The mixture A₄B₃C₂ in a one-dimensional trap, with contact forces

Four bosons A of mass 1, three bosons B of mass 4 and two bosons C of mass 4 move in ℝ, each with p²/2m + ½mx² (ħ = ω = 1). A pair at distance r has V = 0.1δ(r) for AA, V = 0.1δ(r) for AB, V = −0.2δ(r) for AC, V = 0 for BB, V = −0.2δ(r) for BC and V = 0.1δ(r) for CC. E is the ground-state energy.

Bounds, including those on the pairs' levels, are rounded outwards (lower ones down, upper ones up). The gap and percentages come from the printed numbers.

The total mass is 4 + 12 + 8 = 24. Post's identity makes H − 1/2 a sum of pair terms ½wp² + ½kr² + V, with k = mm′/24 and w = (m + m′)²/(24mm′). For gδ(r) the lowest level is η√(wk), where 2Γ(¾ − η/2)/Γ(¼ − η/2) = −γ and γ = g/(w³k)^¼.
pair | number | k | w | √(wk) | γ | η | level ≥
AA | 6 | 1/24 | 1/6 | 0.08333 | 0.8485 | 0.8506 | 0.0708
AB | 12 | 1/6 | 25/96 | 0.2083 | 0.42933 | 0.7058 | 0.1470
AC | 8 | 1/6 | 25/96 | 0.2083 | −0.85865 | −0.1836 | −0.0383
BB | 3 | 2/3 | 1/6 | 0.3333 | 0 | 0.5000 | 0.1666
BC | 6 | 2/3 | 1/6 | 0.33333 | −0.84853 | −0.17284 | −0.0577
CC | 1 | 2/3 | 1/6 | 0.3333 | 0.4243 | 0.7037 | 0.2345
So E ≥ 0.5 + 6 × 0.0708 + 12 × 0.1470 − 8 × 0.0383 + 3 × 0.1666 − 6 × 0.0577 + 0.2345 = 2.7705.

The internal kinetic energy of A₄, B₃ and C₂ can be reshared, since any normalized mix of pᵢ − P/N, pⱼ − P′/N′ and two species' relative momentum is conjugate to r, with P and P′ their total momenta. A share s from N bosons of total mass M gives like pairs w = 4s/M, and n unlike pairs √w = Σ√(s(N − 1)²/Mn) + √((M + M′)²/24MM′n). A gives 0.11 (was 1/6) to AA, 0.248 (was 1/2) to AB and 0.642 (was 1/3) to AC; B gives 0.075 (was 1/6) to AB, 0.274 (was 1/2) to BB and 0.651 (was 1/3) to BC; C gives 0.202 (was 1/6) to AC, 0.679 (was 1/2) to BC and 0.119 (was 1/3) to CC (80 ms to optimize).
pair | w, rounded down | √(wk) | γ | η | level ≥
AA | 0.11 × 1 ≥ 0.11000 | 0.06770 | 1.159 | 0.9323 | 0.0631
AB | [√(0.248 × 3/16) + √(0.075 × 1/36) + √(1/54)]² ≥ 0.15789 | 0.1622 | 0.6248 | 0.7790 | 0.1263
AC | [√(0.642 × 9/32) + √(0.202 × 1/64) + √(3/128)]² ≥ 0.40220 | 0.2589 | −0.6198 | 0.0519 | 0.0134
BB | 0.274 × 1/3 ≥ 0.091333 | 0.24676 | 0 | 0.50000 | 0.1233
BC | [√(0.651 × 1/18) + √(0.679 × 1/48) + √(25/864)]² ≥ 0.22964 | 0.3913 | −0.6672 | 0.0082 | 0.0032
CC | 0.119 × 1/2 ≥ 0.059500 | 0.1992 | 0.9186 | 0.8707 | 0.1734
Now E ≥ 0.5 + 6 × 0.0631 + 12 × 0.1263 + 8 × 0.0134 + 3 × 0.1233 + 6 × 0.0032 + 0.1734 = 3.0639.

From above take exp(−½Σar²), with a = 0.0242 for AA, 0.135 for AB, 0.236 for AC, 0.7 for BB, 1.05 for BC and 0.539 for CC. A pair has ⟨r²⟩ = (1/2)R and ⟨δ⟩ = 1/√(πR), where R is its resistance in a network of conductances a. Modes within A have stiffness 4 × 0.0242 + 3 × 0.135 + 2 × 0.236 = 0.9738, within B have stiffness 4 × 0.135 + 3 × 0.7 + 2 × 1.05 = 4.74 and within C have stiffness 4 × 0.236 + 3 × 1.05 + 2 × 0.539 = 5.172. Energies are rounded up.
pair | R | (1/4)a(1/m + 1/m′) | (1/4)kR | ⟨V⟩ | all such pairs
AA | 2/0.9738 ≈ 2.054 | 0.0121 | 0.0214 | 0.0394 | 0.4374
AB | (3/4)/0.9738 + (2/3)/4.74 + 1/3.0727 ≈ 1.2363 | 0.0422 | 0.0516 | 0.0508 | 1.7352
AC | (3/4)/0.9738 + (1/2)/5.172 + 1/3.1766 ≈ 1.1817 | 0.0738 | 0.0493 | −0.1038 | 0.1544
BB | 2/4.74 ≈ 0.4219 | 0.0875 | 0.0704 | 0 | 0.4737
BC | (2/3)/4.74 + (1/2)/5.172 + 1/7.172 ≈ 0.3768 | 0.1313 | 0.0628 | −0.1838 | 0.0618
CC | 2/5.172 ≈ 0.3867 | 0.0674 | 0.0645 | 0.0908 | 0.2227
With the centre of mass, E ≤ 3.5852.

So 3.0639 ≤ E ≤ 3.5852. The gap 0.5213 is 18% of the trial state's Σ|⟨V⟩| = 2.87, and resharing closed 36% of Post's. Gaussians of the unrounded widths overshoot the reshared levels by totals of 0.0665 for AA, 0.0963 for AB, 0.1375 for AC, 0.0037 for BB, 0.1691 for BC and 0.0204 for CC, leaving 0.0278 for the trial state's extra kinetic energy and rounding. Attraction wins, as E is below the free 4.5.

Changing only AB gives:
V for AB | A's share to AB | Post | reshared | upper
−0.1δ(r) | 0.42 | 1.536 | 1.737 | 2.282
0.05δ(r) | 0.245 | 2.534 | 2.824 | 3.273
0.2δ(r) | 0.29 | 3.140 | 3.407 | 4.175